Gap of an XYZ ferromagnet at its factorizing field on the Shastry–Sutherland lattice

Spins ½ sit on the Shastry–Sutherland lattice (each site has 4 axial bonds and 1 diagonal bond). H sums a term h over the bonds: P + (2/3)Q, where P projects on 2|↑↑⟩ − 3|↓↓⟩ and Q on the singlet. Bound the least nonzero level Δ in the limit of large tori.

All bounds are rounded outwards (lower ones down, upper ones up). The percentage width comes from the printed bounds.

In Pauli matrices, h = 5/12 − (31/78)XX′ + (5/78)YY′ + (1/12)ZZ′ − (5/52)(Z + Z′). The two uniform products of |↑⟩ ± (√6/3)|↓⟩ have zero energy, and overlap by 1/5 per site.

Upper bounds. Call one ground state's spin 0 and the orthogonal spin 1. Then h gives 01 the energy 31/39 and 11 the energy 1/13, with amplitude 5/39 for 01 ↔ 10 and −√6/13 for 01 ↔ 11. Waves of a few flips become orthogonal to both ground states on large tori. One flip spread evenly over all sites costs 5 × 12/13 = 60/13. The normalized uniform waves of one flip, two on axial bonds and two on diagonal bonds have the matrix [[60/13,−4√3/13,−2√3/13], [−4√3/13,256/39,10/39], [−2√3/13,10/39,251/39]], whose lowest level gives Δ ≤ 4.46. The best one-flip Bloch wave found gives Δ ≤ 3.59. Bloch waves of all configurations within 1 move of one flip (14 per cell, 0.03 s) give 3.57, and 99.1% of the best one's weight is on single flips. Allowing up to 4 moves gains nothing in the first 3 digits.

Lower bounds come from H² ≥ γH. In H², products of disjoint bonds are ≥ 0, and adjacent ones obey {h,h′} ≥ −c(h + h′), with c set by the worse parity sector of three spins:
on ↓↑↑, ↑↓↑, ↑↑↓, ↓↓↓: h + h′ = [[25,−13,0,−18], [−13,26,−13,0], [0,−13,25,−18], [−18,0,−18,54]]/39, {h,h′} = [[312,−325,493,−720], [−325,338,−325,468], [493,−325,312,−720], [−720,468,−720,1458]]/1521, c = 181/975
Also (2/3)h ≤ h² ≤ h. So each bond is left with γ = 2/3 − 8 × 181/975 ≈ −0.82, which proves nothing.

Knabe's argument squares the star of bonds at each site, which counts each adjacent pair once and each h² twice. The star of 5 has gap ≥ 0.755. Then each bond is left with γ = 0.755 + 0.755 − 1, and Δ ≥ 0.51.
The triangles of bonds have gap 17/13. Square each instead, correct the count of h², and pay c for the adjacent pairs left over. Then the weakest bonds, the axial ones, are left with γ = 1 × 17/13 − 6 × 181/975, and Δ ≥ 63/325.

A semidefinite program instead splits H² − γH, sharing out its nearby products and each P and Q among clusters so that every cluster's operator is ≥ 0:
clusters added | shapes so far | unknown weights | Δ ≥ | seconds
three connected sites | 4 | 12 | 0.429 | 0.05
a site with its neighbours and all their mutual bonds | 5 | 38 | 1.37 | 0.1
loops of 3 and 4 sites | 6 | 42 | 1.91 | 0.08
all connected sets of 4 | 20 | 171 | 1.91 | 0.2
all connected sets of 5 | 72 | 1005 | 3.20 | 2
Without the products of disjoint bonds, the last row would give 1.33.

So 3.20 ≤ Δ ≤ 3.57, a width of 10% of the upper bound.